Critical couplings of the well (1 + r²)/(1 + r)⁶, from Birman–Schwinger traces

In the continuum in three dimensions, H = −∇² − g v(r) (ħ = 1, mass ½), with v(r) = (1 + r²)/(1 + r)⁶. Bound states with ℓ = 0 appear at couplings g₁ < g₂ < …. Bound the first two from the sums Tₙ = Σⱼ gⱼ⁻ⁿ, then repeat for v multiplied by 1/(1 + r)² and for v multiplied by r/(1 + r).

Bounds are rounded outwards (lower ones down, upper ones up). Percentages come from the printed numbers.

At zero energy the reduced radial function obeys f″ = −g v f. Starting from f(∞) = 1, it is regular when the Jost function D(g), its value at r = 0, vanishes. With y = 1 + r and f = Σ(−g)ⁿfₙ, f₀ = 1, the step from v fₙ to fₙ₊₁ turns y^(−p) into y^(2−p)/((p − 1)(p − 2)). With D = Σ(−g)ⁿdₙ:

v f₀ = 1/y⁴ − 2/y⁵ + 2/y⁶
f₁ = 1/(6y²) − 1/(6y³) + 1/(10y⁴)
d₁ = 1/6 − 1/6 + 1/10 = 1/10 = 0.1
v f₁ = 1/(6y⁶) − 1/(2y⁷) + 23/(30y⁸) − 8/(15y⁹) + 1/(5y¹⁰)
f₂ = 1/(120y⁴) − 1/(60y⁵) + 23/(1260y⁶) − 1/(105y⁷) + 1/(360y⁸)
d₂ = 1/120 − 1/60 + 23/1260 − 1/105 + 1/360 = 1/315 ≈ 0.003174603
v f₂ = 1/(120y⁸) − 1/(30y⁹) + 43/(630y¹⁰) − 5/(63y¹¹) + 7/(120y¹²) − 31/(1260y¹³) + 1/(180y¹⁴)
f₃ = 1/(5040y⁶) − 1/(1680y⁷) + 43/(45360y⁸) − 1/(1134y⁹) + 7/(13200y¹⁰) − 31/(166320y¹¹) + 1/(28080y¹²)
d₃ = 1/5040 − 1/1680 + 43/45360 − 1/1134 + 7/13200 − 31/166320 + 1/28080 = 1/20475 ≈ 0.00004884005
d₄ ≈ 4.416081×10⁻⁷, d₅ ≈ 2.623692×10⁻⁹, d₆ ≈ 1.101609×10⁻¹¹

Decimals are shown rounded, and later steps use unrounded values. D is the determinant Π(1 − g/gⱼ) of a positive kernel, so T₁ = d₁, T₂ = d₁T₁ − 2d₂, and so on by Newton's identities:

T₂ = 1/100 − 2/315 = 23/6300 ≈ 0.003650794
T₃ = 23/63000 − 1/3150 + 1/6825 = 53/273000 ≈ 0.0001941392
T₄ = 53/2730000 − 23/1984500 + 1/204750 − 51131/28945917000 ≈ 0.00001094167
T₅ ≈ 6.251148×10⁻⁷, T₆ ≈ 3.584184×10⁻⁸

Positivity means Tₙ^(−1/n) < g₁ < Tₙ₋₁/Tₙ. By Bonferroni's inequalities, the first zero of D cut off at order n is a lower bound for odd n and an upper one for even n. A validated node count gives 17.417023 < g₁ < 17.417024, and brackets give each printed bound's relative error, from the middle of that interval.

n | Tₙ^(−1/n) | Tₙ₋₁/Tₙ | zero at order n
1 | 10.0 (43%) | none | 10.0 (43%)
2 | 16.55 (5.0%) | 27.4 (57%) | none
3 | 17.27 (0.84%) | 18.9 (8.5%) | 16.3 (6.4%)
4 | 17.387 (0.17%) | 17.75 (1.9%) | 17.58 (0.94%)
5 | 17.4103 (0.039%) | 17.504 (0.50%) | 17.405 (0.069%)
6 | 17.4154 (0.0093%) | 17.441 (0.14%) | 17.41765 (0.0036%)

Four traces also define a 2×2 Ritz problem, (T₁ − gT₂)(T₃ − gT₄) = (T₂ − gT₃)², or g² − 170.8540g + 2697.820 = 0. Its roots G₁ ≈ 17.604 and G₂ ≈ 153.25 give g₁ ≤ 17.61, 1.7 times closer than T₃/T₄, and g₂ ≤ 153.3. Taking G₂⁻⁴ ≈ 1.81×10⁻⁹ out of T₄ raises that trace's bound from 17.38717 to g₁ ≥ 17.38789, which removes 2.4% of its error. Taking G₁⁻² ≈ 0.0032268 out of T₂ gives g₂ ≥ 48.5, which is 21% below the node count's g₂ ≈ 61.143.

For v multiplied by 1/(1 + r)²:
v f₀ = 1/y⁶ − 2/y⁷ + 2/y⁸
f₁ = 1/(20y⁴) − 1/(15y⁵) + 1/(21y⁶)
d₁ = 1/20 − 1/15 + 1/21 = 13/420 ≈ 0.03095238
v f₁ = 1/(20y¹⁰) − 1/(6y¹¹) + 59/(210y¹²) − 8/(35y¹³) + 2/(21y¹⁴)
f₂ = 1/(1440y⁸) − 1/(540y⁹) + 59/(23100y¹⁰) − 2/(1155y¹¹) + 1/(1638y¹²)
d₂ = 1/1440 − 1/540 + 59/23100 − 2/1155 + 1/1638 = 5959/21621600 ≈ 0.0002756040
d₃ = 41507/36212176000, d₄ ≈ 2.749124×10⁻⁹
T₂ = 169/176400 − 5959/10810800 = 7697/18918900 ≈ 0.0004068418
T₃ = 7697/611226000 − 5959/698544000 + 124521/36212176000 ≈ 7.500773×10⁻⁶
T₄ ≈ 2.321668×10⁻⁷ − 1.121272×10⁻⁷ + 3.547814×10⁻⁸ − 1.099650×10⁻⁸ ≈ 1.445212×10⁻⁷
Then g² − 560.6599g + 26283.63 = 0, so 51.289 ≤ g₁ ≤ 51.64 and, from T₂, 177 ≤ g₂ ≤ 510.

For v multiplied by r/(1 + r):
v f₀ = 1/y⁴ − 3/y⁵ + 4/y⁶ − 2/y⁷
f₁ = 1/(6y²) − 1/(4y³) + 1/(5y⁴) − 1/(15y⁵)
d₁ = 1/6 − 1/4 + 1/5 − 1/15 = 1/20 = 0.05
v f₁ = 1/(6y⁶) − 3/(4y⁷) + 97/(60y⁸) − 2/y⁹ + 3/(2y¹⁰) − 2/(3y¹¹) + 2/(15y¹²)
f₂ = 1/(120y⁴) − 1/(40y⁵) + 97/(2520y⁶) − 1/(28y⁷) + 1/(48y⁸) − 1/(135y⁹) + 1/(825y¹⁰)
d₂ = 1/120 − 1/40 + 97/2520 − 1/28 + 1/48 − 1/135 + 1/825 = 89/118800 ≈ 0.0007491582
v f₂ = 1/(120y⁸) − 1/(20y⁹) + 37/(252y¹⁰) − 15/(56y¹¹) + 239/(720y¹²) − 4381/(15120y¹³) + 12349/(69300y¹⁴) − 4451/(59400y¹⁵) + 146/(7425y¹⁶) − 2/(825y¹⁷)
f₃ = 1/(5040y⁶) − 1/(1120y⁷) + 37/(18144y⁸) − 1/(336y⁹) + 239/(79200y¹⁰) − 4381/(1995840y¹¹) + 12349/(10810800y¹²) − 4451/(10810800y¹³) + 73/(779625y¹⁴) − 1/(99000y¹⁵)
d₃ = 3449/648648000 ≈ 5.317214×10⁻⁶
d₄ ≈ 2.191441×10⁻⁸
T₂ = 1/400 − 89/59400 = 119/118800 ≈ 0.001001684
T₃ = 119/2376000 − 89/2376000 + 3449/216216000 = 6179/216216000 ≈ 0.00002857790
T₄ ≈ 1.4288952×10⁻⁶ − 7.504195×10⁻⁷ + 2.658607×10⁻⁷ − 8.76576×10⁻⁸ ≈ 8.566788×10⁻⁷
Then g² − 342.9843g + 10272.33 = 0, so 32.870 ≤ g₁ ≤ 33.16 and, from T₂, 104 ≤ g₂ ≤ 310.

In these two cases node counts give g₁ ≈ 51.329 and 32.905, and g₂ ≈ 218.03 and 129.35, so g₂/g₁ goes from 3.51 to 4.25 and 3.93. Bargmann's 1/T₁ now falls short of g₁ by 37% and 39%, and T₂^(−1/2) by 3.4% and 4.0%.